A ladder of bounds on the lowest ¹Σ⁺, ³Σ⁺ and ³Π levels of CLi⁷⁺ at R = 0.6 bohr

Two electrons move in the continuum around fixed nuclei: C and Li are a distance R apart, where R = 0.6. In atomic units Ĥ = h₁ + h₂ + 1/r₁₂, with h = −∇²/2 − 6/r_C − 3/r_Li. Energies omit the nuclear repulsion, 18/0.6 = 30. The point group is C∞v, of whose rotations about the z axis only multiples of 45° are used to sort the states. In each of the sectors ¹Σ⁺ (totally symmetric), ³Σ⁺ and ³Π (transforming like x), the levels are E₀ ≤ E₁ ≤ …, with each multiplet counted once. Enclose E₀.

Bounds are rounded outwards (lower ones and ρ down, upper ones up). Percentage gaps come from the printed numbers.

The simplest bound unites the centres. With the hydrogen-like g_A = −∇²/2 − 9/r_A, h = (2/3)g_C + (1/3)g_Li, so dropping the repulsion and filling each g's shells gives at least −81 for singlets (1s²) and −50.625 for triplets (1s 2s). The states of h below −1.98 are counted by the eigenvalues above 1 of its Birman–Schwinger kernel. Expanding that in 1300 Sturmians, with a bound on the rest, shows that eigenvalue number 31 is at most 0.941, so there are only 30: 10×σ + 6×π + 3×δ + φ. Gaussian orbitals |i⟩ approximate those, and 7×σ + 3×π + δ more allow for correlation. Bounds on their residuals prove h ≥ Σ eᵢ|i⟩⟨i| − 1.98(1 − P), where P projects on all 45. These are the main ones used below, with their radius about the centre of charge, their mean inverse distance from each kind of centre (which shows where they sit) and their e:

orbital | √⟨r²⟩ | ⟨1/r_C⟩ | ⟨1/r_Li⟩ | e
1σ | 0.337 | 5.90 | 1.81 | −23.162
2σ | 0.571 | 2.06 | 3.54 | −12.331
1π | 0.748 | 1.73 | 1.42 | −8.307
3σ | 0.991 | 1.66 | 1.00 | −7.248
4σ | 1.1 | 1.22 | 1.30 | −5.001
5σ | 1.4 | 0.94 | 1.20 | −4.898
2π | 1.2 | 1.02 | 1.06 | −4.607
3π | 1.7 | 0.84 | 0.74 | −3.949
4π | 2.1 | 0.58 | 0.58 | −2.571

¹Σ⁺ has 17·18/2 (σ⊗σ) + 9·10/2 (π⊗π) + 4·5/2 (δ⊗δ) + 1·2/2 (φ⊗φ) = 209 configurations. ³Σ⁺ has 17·16/2 (σ⊗σ) + 9·8/2 (π⊗π) + 4·3/2 (δ⊗δ) = 178 configurations. ³Π has 17·9 (σ⊗π) + 9·4 (π⊗δ) + 4·1 (δ⊗φ) = 193 configurations. Without repulsion a configuration has its bare energy, the sum of its e. A state with an electron outside P is only known to lie above −23.162 − 1.98 = −25.142, a ceiling on every bound from these orbitals. Bazley's projection restores part of the repulsion: by Cauchy–Schwarz, 1/r₁₂ is at least the operator that is (Q r₁₂ Q)⁻¹ on a set Q of configurations and 0 elsewhere, so that replacement lowers every level.

Alone in Q, a configuration is lifted by 1/⟨r₁₂⟩, which is less than its true ⟨1/r₁₂⟩, while the others stay at their bare energies. The lowest few are:

sector | configuration | bare | ⟨r₁₂⟩ | bare + 1/⟨r₁₂⟩ | ⟨1/r₁₂⟩
¹Σ⁺ | (1σ)² | −23.162 − 23.162 = −46.324 | 0.3717 | −43.63 | 3.68
¹Σ⁺ | 1σ 2σ | −23.162 − 12.331 = −35.493 | 0.6406 | −33.93 | 2.12
¹Σ⁺ | 1σ 3σ | −23.162 − 7.248 = −30.410 | 0.8928 | −29.29 | 1.57
¹Σ⁺ | 1σ 4σ | −23.162 − 5.001 = −28.163 | 1.076 | −27.23 | 1.22
³Σ⁺ | 1σ 2σ | −23.162 − 12.331 = −35.493 | 0.7205 | −34.11 | 1.59
³Σ⁺ | 1σ 3σ | −23.162 − 7.248 = −30.410 | 0.9158 | −29.32 | 1.29
³Σ⁺ | 1σ 4σ | −23.162 − 5.001 = −28.163 | 1.086 | −27.24 | 1.13
³Σ⁺ | 1σ 5σ | −23.162 − 4.898 = −28.060 | 1.409 | −27.35 | 0.853
³Π | 1σ 1π | −23.162 − 8.307 = −31.469 | 0.7750 | −30.18 | 1.53
³Π | 1σ 2π | −23.162 − 4.607 = −27.769 | 1.205 | −26.94 | 0.993
³Π | 1σ 3π | −23.162 − 3.949 = −27.111 | 1.604 | −26.49 | 0.788
³Π | 1σ 4π | −23.162 − 2.571 = −25.733 | 1.993 | −25.23 | 0.576

With Q made of all configurations of the lowest orbitals (22 s in all), each sector's first two levels are bounded as follows:

orbitals | size of Q in ¹Σ⁺ | E₀ ≥ | E₁ ≥ | size of Q in ³Σ⁺ | E₀ ≥ | E₁ ≥ | size of Q in ³Π | E₀ ≥ | E₁ ≥
1 | 1 | −43.634 | −35.493 | 0 | −35.493 | −30.410 | 0 | −31.469 | −27.769
2 | 3 | −43.557 | −33.856 | 1 | −34.106 | −30.410 | 0 | −31.469 | −27.769
4 | 4 | −43.545 | −33.854 | 1 | −34.106 | −30.410 | 2 | −30.177 | −27.769
5 | 7 | −43.487 | −33.847 | 3 | −34.089 | −29.311 | 3 | −30.167 | −27.769
7 | 16 | −43.470 | −33.788 | 10 | −34.057 | −29.304 | 5 | −30.166 | −27.769
13 | 22 | −43.464 | −33.784 | 13 | −34.056 | −29.301 | 18 | −30.116 | −26.927
17 | 52 | −43.443 | −33.764 | 39 | −34.043 | −29.264 | 30 | −30.114 | −26.927
30 | 83 | −43.434 | −33.762 | 63 | −34.040 | −29.254 | 81 | −30.099 | −26.893
37 | 134 | −43.343 | −33.678 | 109 | −34.002 | −29.207 | 131 | −30.053 | −26.850
45 | 209 | −43.035 | −33.536 | 178 | −33.941 | −29.171 | 193 | −30.003 | −26.842

For a normalized ψ of K symmetrized correlated Gaussians, λ = ⟨Ĥ⟩ is an upper bound and r = (Ĥ − λ)ψ is the residual. If λ < ρ ≤ E₁, then (Ĥ − E₀)(Ĥ − ρ) ≥ 0, which gives Temple's E₀ ≥ λ − ‖r‖²/(ρ − λ). Even with half its kinetic energy, h is certified to stay above −43. So with T the electrons' kinetic energy and any s > 0, Ĥ + c ≥ (T + s)/2 for c = 86 + s/2. Dividing the product by Ĥ + c discounts the residual's short wavelengths, and gives the weighted bound E₀ ≥ λ − μ(ρ + c)/(ρ − λ) for a certified μ ≥ 2⟨r|(T + s)⁻¹|r⟩. Both norms are rounded up far enough to cover the rounding of λ.

¹Σ⁺ has ρ = −33.54, s = 20 and c = 96:

K | λ | ‖r‖² | μ | Temple's bound | weighted bound | seconds
4 | −42.452 | 419 | 0.658 | −89.5 | −47.064 | 0.1
8 | −42.733 | 211 | 0.148 | −65.7 | −43.739 | 0.3
16 | −42.786 | 97.2 | 0.0264 | −53.3 | −42.965 | 0.6
32 | −42.7959 | 54.2 | 0.00307 | −48.66 | −42.8167 | 1.2
64 | −42.79696 | 19.4 | 0.000226 | −44.90 | −42.79849 | 2.9
128 | −42.797041 | 7.68 | 1.57×10⁻⁵ | −43.627 | −42.797147 | 8.7
256 | −42.7970461 | 4.82 | 2.42×10⁻⁶ | −43.318 | −42.7970625 | 32

In the last row ρ − λ = 9.2570461, so the weighted bound subtracts 2.42×10⁻⁶·62.46/9.2570461 ≤ 0.0000164.

³Σ⁺ has ρ = −29.171, s = 20 and c = 96:

K | λ | ‖r‖² | μ | Temple's bound | weighted bound | seconds
4 | −33.411 | 316 | 0.668 | −108.0 | −43.940 | 0.08
8 | −33.745 | 241 | 0.315 | −86.5 | −38.348 | 0.2
16 | −33.891 | 126 | 0.0620 | −60.6 | −34.769 | 0.4
32 | −33.917 | 55.6 | 0.00824 | −45.7 | −34.034 | 1.1
64 | −33.92048 | 23.6 | 0.000666 | −38.89 | −33.92986 | 2.7
128 | −33.920740 | 7.87 | 5.39×10⁻⁵ | −35.58 | −33.921499 | 8.2
256 | −33.920754 | 3.91 | 1.06×10⁻⁵ | −34.744 | −33.920904 | 30

In the last row ρ − λ = 4.749754, so the weighted bound subtracts 1.06×10⁻⁵·66.829/4.749754 ≤ 0.000150.

³Π has ρ = −26.842, s = 20 and c = 96 (its Gaussians also reach ³Φ, which Bazley's bound puts above −25.154):

K | λ | ‖r‖² | μ | Temple's bound | weighted bound | seconds
4 | −29.718 | 257 | 0.421 | −119.1 | −39.842 | 0.1
8 | −29.912 | 158 | 0.125 | −81.4 | −32.728 | 0.3
16 | −29.969 | 66.6 | 0.0230 | −51.3 | −30.478 | 0.7
32 | −29.9803 | 31.8 | 0.00314 | −40.2 | −30.0495 | 1.6
64 | −29.9816 | 14.4 | 0.000500 | −34.57 | −29.9927 | 4.7
128 | −29.98184 | 6.46 | 0.000101 | −32.04 | −29.98407 | 17
256 | −29.981867 | 5.75 | 3.41×10⁻⁵ | −31.82 | −29.982619 | 56

In the last row ρ − λ = 3.139867, so the weighted bound subtracts 3.41×10⁻⁵·69.158/3.139867 ≤ 0.000752.

Here are the lower bounds together. In brackets is each one's gap to the best upper bound, relative to the ionization energy (the ion's ground energy, from a separate trial function, less this level's upper bound: −23.158 + 42.797 = 19.639 for ¹Σ⁺, −23.158 + 33.920 = 10.762 for ³Σ⁺, −23.158 + 29.981 = 6.823 for ³Π).

method | ¹Σ⁺ | ³Σ⁺ | ³Π
united centres | −81 (195%) | −50.625 (155%) | −50.625 (303%)
bare | −46.324 (18%) | −35.493 (15%) | −31.469 (22%)
Bazley, one configuration | −43.634 (4.3%) | −34.106 (1.7%) | −30.179 (2.9%)
Bazley, 45 orbitals | −43.035 (1.2%) | −33.941 (0.19%) | −30.003 (0.31%)
Temple | −43.318 (2.7%) | −34.744 (7.6%) | −31.82 (27%)
weighted | −42.7970625 (0.000084%) | −33.920904 (0.0014%) | −29.982619 (0.011%)
E₀ ∈ | [−42.7970625, −42.7970461] | [−33.920904, −33.920754] | [−29.982619, −29.981867]

³Σ⁺ − ¹Σ⁺ is in [8.8761421, 8.8763085], and the first row whose bound on ³Σ⁺ proves that order is "bare". ³Π − ¹Σ⁺ is in [12.8144271, 12.8151955], and the first row whose bound on ³Π proves that order is "bare". Adding 30 for the centres puts ¹Σ⁺ above −12.798, at least 19.549 above separated ground-state C⁴⁺ + Li³⁺ (at most −(6 − 5/16)² ≤ −32.347, by a screened 1s² trial function). Adding 30 for the centres puts ³Σ⁺ above −3.921, at least 18.579 above separated ground-state C⁵⁺ + Li²⁺ (−18 − 9/2 = −22.5). The lowest triplet is ³Σ⁺, as the same methods give ³Π ≥ −29.982619, ³Δ ≥ −26.543, ³Φ ≥ −25.154 and at least −25.142 in every other sector. The last trial functions have these means, which are not bounds (Σ runs over the electrons, and equivalent centres are averaged):

state | kinetic energy | r₁₂ | 1/r₁₂ | Σ1/r_C | Σ1/r_Li
¹Σ⁺ | 31.727 | 0.405 | 3.357 | 11.133 | 3.695
³Σ⁺ | 27.536 | 0.744 | 1.539 | 7.856 | 5.287
³Π | 22.837 | 0.832 | 1.430 | 7.452 | 3.179